The 5pσ level of SiF²²⁺ at R = 1.5 bohr

An electron in ℝ³ has H = −½Δ − 14/r_A − 9/r_B in atomic units, with A and B fixed 1.5 apart. In ξ = (r_A+r_B)/1.5 and η = (r_B−r_A)/1.5, 5pσ has axial angular momentum m = 0, 3 nodes in ξ and one node in η. We enclose the 5pσ eigenvalue E.

Bounds are rounded outwards (lower ones down, upper ones up). Gaps and percentages come from the printed numbers, unless stated otherwise.

At R = 0 the level is the 5p state of charge 23, at −529/50. 4sσ and 5pσ never cross, so at large R they end at −49/8 (n = 4 on A) and −98/25 (n = 5 on A), 5pσ with parabolic numbers n₁ = 3, n₂ = 1.

With E = −(8/9)p², 2r_Ar_B(H−E) splits into
X = −∂(ξ²−1)∂ + p²(ξ²−1) − 34.5ξ on ξ > 1 and Y = −∂(1−η²)∂ + p²(1−η²) − 7.5η on |η| < 1.
Let α be X's fourth eigenvalue, and β Y's second. Both grow with p, and they cancel at the p of 5pσ. So any p and λ with α ≥ λ ≥ −β prove E ≥ −(8/9)p², and the reverse inequalities prove the reverse.

For a lower bound take p = 2.9 and λ = −8.3, and put ν = 34.5/2p = 345/58 and x = 5.8(ξ−1). Expand in Laguerre functions, f = e^(−x/2) Σ cₖLₖ(x). X is the diagonal 11.6(k+1/2) − ν(ν−1) − 34.5, plus D†D with D = x d/dx + x/2 − 287/58. D†D is a sum of squares that link neighbouring k. Dropping the squares that reach k ≥ 6 can only lower X + 8.3. It leaves a diagonal tail ≥ 19.7 and this form, exact in the proof and rounded here:
−49.83c₀² − 38.23c₁² − 26.63c₂² − 15.03c₃² − 3.434c₄² + 8.166c₅² + (4.948c₀ + c₁)² + (3.948c₁ + 2c₂)² + (2.948c₂ + 3c₃)² + (1.948c₃ + 4c₄)² + (0.9483c₄ + 5c₅)².
Gaussian elimination, here and below on the exact form, gives the pivots −25.3 (c₀), −20.7 (c₁), −10.9 (c₂), 4.92 (c₃), 1.13 (c₄), 13.2 (c₅). Each negative one counts an eigenvalue under λ, and with 3 negative pivots, α ≥ −8.3.

On series Σ (2l+1)uₗPₗ(η) of Legendre polynomials, Y − 8.3 has the form Σ [(2l+1)(l²+l−15.8)uₗ² + 7.5(l+1)(uₗ−uₗ₊₁)² + 8.41(l+1)(l+2)(uₗ−uₗ₊₂)²/(2l+3)]. Dropping the squares that reach l ≥ 7 leaves a tail ≥ 40.2 and this symmetric 7×7 band matrix:
l | diagonal | to l+1 | to l+2 | pivot
0 | −2.693 | −7.5 | −5.607 | −2.69
1 | −8.808 | −15 | −10.09 | 12.1
2 | 8.524 | −22.5 | −14.42 | 20.2
3 | 54.68 | −30 | −18.69 | 22.3
4 | 142.7 | −37.5 | −22.94 | 38.5
5 | 257.4 | −45 | – | 92.1
6 | 408.5 | – | – | 306
With one negative pivot, β ≥ 8.3 and E ≥ −(8/9)(2.9)² ≥ −7.476.

For an upper bound keep every square, but set the coefficients with k ≥ 6 or l ≥ 7 to zero, which can only raise α and β. At p = 2.89, λ = −8.4 and ν = 1725/289, X + 8.4 gives
−49.98c₀² − 38.42c₁² − 26.86c₂² − 15.30c₃² − 3.738c₄² + 7.822c₅² + (4.969c₀ + c₁)² + (3.969c₁ + 2c₂)² + (2.969c₂ + 3c₃)² + (1.969c₃ + 4c₄)² + (0.9689c₄ + 5c₅)² + (−0.03114c₅)²,
with pivots −25.3 (c₀), −20.7 (c₁), −11.0 (c₂), 4.79 (c₃), 0.252 (c₄), −60.1 (c₅), so α < −8.4. Y − 8.4 gives Σ [(2l+1)(l²+l−15.9)uₗ² + 7.5(l+1)(uₗ−uₗ₊₁)² + 8.3521(l+1)(l+2)(uₗ−uₗ₊₂)²/(2l+3)]:
l | diagonal | to l+1 | to l+2 | pivot
0 | −2.832 | −7.5 | −5.568 | −2.83
1 | −9.177 | −15 | −10.02 | 10.7
2 | 7.886 | −22.5 | −14.32 | 18.8
3 | 53.78 | −30 | −18.56 | 16.9
4 | 141.5 | −37.5 | −22.78 | −1.56
5 | 283.1 | −45 | – | 5381
6 | 490.8 | – | – | 528
With 2 negative pivots, β < 8.4 and E < −7.424.

Keeping N Laguerre and L Legendre terms, and tuning p, gives these bounds on E. The spreads are the distances between the two bounds on α, and on β, at the true p.
N | L | α spread | β spread | lower | upper | gap/(−E) | time
0 | 0 | – | – | −13.7 | none | – | 5 ms
5 | 3 | 0.2 | 5 | −8.25 | −7.22 | 14% | 7 ms
5 | 5 | 0.2 | 0.8 | −7.59 | −7.41 | 2.4% | 10 ms
6 | 7 | 7×10⁻⁶ | 0.01 | −7.4548 | −7.4527 | 0.028% | 10 ms
6 | 9 | 7×10⁻⁶ | 4×10⁻⁵ | −7.4529163 | −7.4529090 | 9.8×10⁻⁵% | 10 ms
8 | 11 | 3×10⁻⁹ | 4×10⁻⁸ | −7.4529100272 | −7.4529100206 | 8.9×10⁻⁸% | 9 ms
The first row, with no squares, solves 14p + 17.25/p − 297.5625/p² = 40. With long cuts but one whole group of squares omitted, the bound is −9.75 without D†D (31% too low), −9.72 without 7.5(1−η) (30% too low) and −8.71 without p²(1−η²) (17% too low).

Uncertified, the eigenfunctions of X and Y for 5pσ have ⟨ξ⟩ = 2.104, ⟨ξ²⟩ = 5.542, ⟨η⟩ = 0.174 and ⟨η²⟩ = 0.307. So ⟨1/r_A⟩ = (4/3)(2.104 + 0.174)/(5.542 − 0.307) = 0.580, ⟨1/r_B⟩ = (4/3)(2.104 − 0.174)/(5.542 − 0.307) = 0.492. Their unrounded values give ⟨−½Δ⟩ = 5.09 and, by the virial theorem, dE/dR = 1.6.

Changing the number of η nodes from 1, cuts that reach a gap of 0.01% before rounding give:
level | ξ, η nodes | p | N | L | E
4sσ | 3, 0 | 3.3 | 6 | 7 | [−9.4610, −9.4602]
5pσ | 3, 1 | 2.9 | 6 | 8 | [−7.4531, −7.4529]
6dσ | 3, 2 | 2.8 | 6 | 8 | [−6.9785, −6.9782]
7fσ | 3, 3 | 2.6 | 7 | 9 | [−6.0845, −6.0844]
8gσ | 3, 4 | 2.4 | 7 | 9 | [−5.0090, −5.0087]